Five neutrons in the 0j15/2 shell with a Gaussian force: bounds on the lowest I = 21/2 level

Five neutrons occupy one j = 15/2 orbit, a finite basis of 16 states. In MeV,
H = −2 n₀ − 1.66 n₂ − 1.09 n₄ − 0.54 n₆ − 0.12 n₈ + 0.23 n₁₀ + 0.64 n₁₂ + 1.48 n₁₄,
where n_J counts the pairs of angular momentum J = 0, 2, …, 14. The pair energies come, scaled and rounded, from an attraction ∝ exp(−r²/μ²) in even partial waves, and a repulsion half as strong in odd ones, with μ = 2 in units of the oscillator length. Bound E, the lowest of the twelve levels with total spin I = 21/2.

Bounds are rounded outwards (lower ones down, upper ones up), and the certificate's collected terms down. Gaps and percentages come from the printed numbers.

⟨H⟩ depends only on the mean n_J ≥ 0, so minimizing it under any conditions that every state obeys bounds E from below. There are 5·4/2 = 10 pairs, so E ≥ 10·(−2) = −20. Written as a sum over pairs, I² fixes X = 6 n₂ + 20 n₄ + 42 n₆ + 72 n₈ + 110 n₁₀ + 156 n₁₂ + 210 n₁₄ at I(I + 1) + 5·3·j(j + 1) = 483/4 + 3825/4 = 1077. These sum rules give −2.153, at n₀ = 341/70 and n₁₄ = 359/70.

The square of the rank-k multipole operator (k = 2, …, 15) can't be negative. Recoupled into pairs, it is G_k = 5 + 2 Σ R_k(J) n_J ≥ 0, with R_k(J) = −16{15/2 15/2 J; 15/2 15/2 k} (a 6j symbol). With v particles unpaired (the seniority), the quasi-spin Casimir gives n₀ = (5 − v)(13 − v)/32. The levels divide into 2 with v = 3 and 10 with v = 5, so n₀ ≤ 5/8.

Of these 15 inequalities the minimum violates eight. Each step imposes the violated one that raises the bound most. Only the closest runners-up are named, and bounds come from the unrounded minima.
1. G₃ = 5 − (881790 n₀ + 642694 n₂ + 194470 n₄ − 236642 n₆ − 400722 n₈ − 164970 n₁₀ + 294294 n₁₂ + 248430 n₁₄)/440895 is −7.63 there. Imposing G₃ ≥ 0 gives E ≥ −0.285, at n₀ ≈ 1.90, n₁₀ ≈ 4.04 and n₁₂ ≈ 4.05. In its place, n₀ ≤ 5/8 would give −1.161, G₁₅ (which was −4.7) would give −1.258 and G₇ (which was −6.5) would give −1.382.
2. Imposing n₀ ≤ 5/8 gives E ≥ −0.118, at n₀ = 5/8, n₂ ≈ 1.49, n₁₀ ≈ 3.53 and n₁₂ ≈ 4.35. In its place, G₉ (which was −1.5) would give −0.214 and G₁₁ (which was −1.8) would give −0.214.
Now all 15 hold. For a certificate, subtract the conditions with rounded multipliers, collect terms, and give all 10 pairs the lowest coefficient:
H ≥ H − 0.23 G₃ − 0.1305 (5/8 − n₀) − 0.01412 (X − 1077)
≥ 13.97567 − 1.40950 n₀ − 1.40945 n₂ − 1.27096 n₄ − 1.25649 n₆ − 1.34569 n₈ − 1.40926 n₁₀ − 1.40920 n₁₂ − 1.35561 n₁₄
≥ 13.97567 − 10·1.40950 ≥ −0.120. The unrounded certificate, which isn't printed, proves the stronger −0.118.
Leaving out one group at a time, the linear program falls to −1.161 without the odd-rank G_k and to −0.214 without seniority, and can spare the even-rank G_k.

Trial states in this sector bound E from above. One of greatest G₂, with n_J ≈ 0.03, 1.28, 1.21, 1.62, 0.94, 0.76, 0.92, 3.25, gives E ≤ 1.097. The best I = 21/2 vector in 101 determinants (20 ms), with n_J ≈ 0.03, 1.28, 0.89, 0.64, 1.07, 1.87, 2.68, 1.54, gives E ≤ 0.802. The best vector's excess of 0.922 MeV over −0.120 comes from the certificate's terms (multiplier times value in the unrounded state), led by 0.23·2.04 for G₃ (51%), 0.13854·0.887 for n₄ (13%), 0.15301·0.645 for n₆ (11%), 0.05389·1.54 for n₁₄ (9%) and 0.1305·0.592 for (5/8 − n₀) (8%).

For O of the form a†a†a† (T1) or a†a†a (T2), the three-body terms of O†O + OO† ≥ 0 cancel, which leaves 40 matrix conditions on the n_J, of size ≤ 8. Step 2 violates ten, above all T2 at rank 9/2. That one implies −45 n₀ − 62 n₂ + 32 n₄ + 40 n₆ + 133 n₈ + 39 n₁₀ − 23 n₁₂ − 5 n₁₄ ≥ 0, where step 2 has −83, and this cut alone gives −0.032. With all 40, a minimum (uncertified) has n_J ≈ 0.63, 1.51, 0.00, 0.00, 0.81, 2.86, 3.43, 0.76.
conditions | E ≥ | gap | time
sum rules | −2.153 | 142% | <1 ms
linear program | −0.118 | 44% | 2 ms
+ T1 | −0.118 | 44% | 30 ms
+ T2 | 0.119 | 33% | 90 ms
Gaps to the upper bound are shares of the 2.080 MeV of binding below 2.882, the mean energy of all states. So 0.119 ≤ E ≤ 0.802 MeV, with the lower bound from the T2 row, whose own certificate isn't printed.

Nearby spins have these numbers of levels, two lower bounds and upper bound.
I | levels | linear program | + T1, T2 | E ≤
13/2 | 11 | −1.134 | −0.904 | −0.580
15/2 | 13 | −1.028 | −0.841 | −0.485
17/2 | 12 | −0.682 | −0.453 | −0.018
19/2 | 13 | −0.414 | −0.182 | 0.297
21/2 | 12 | −0.118 | 0.119 | 0.802
23/2 | 12 | 0.207 | 0.449 | 0.828
25/2 | 11 | 0.560 | 0.809 | 1.576
27/2 | 11 | 0.942 | 1.199 | 1.811
A further trial vector, of unrestricted spin, puts the ground state at or below −0.692. Run on all 27 possible spins, listed or not, the linear program leaves I ≤ 15/2 for it, the least bound among the rest being −0.682 at I = 17/2. Adding T1 and T2 excludes no more.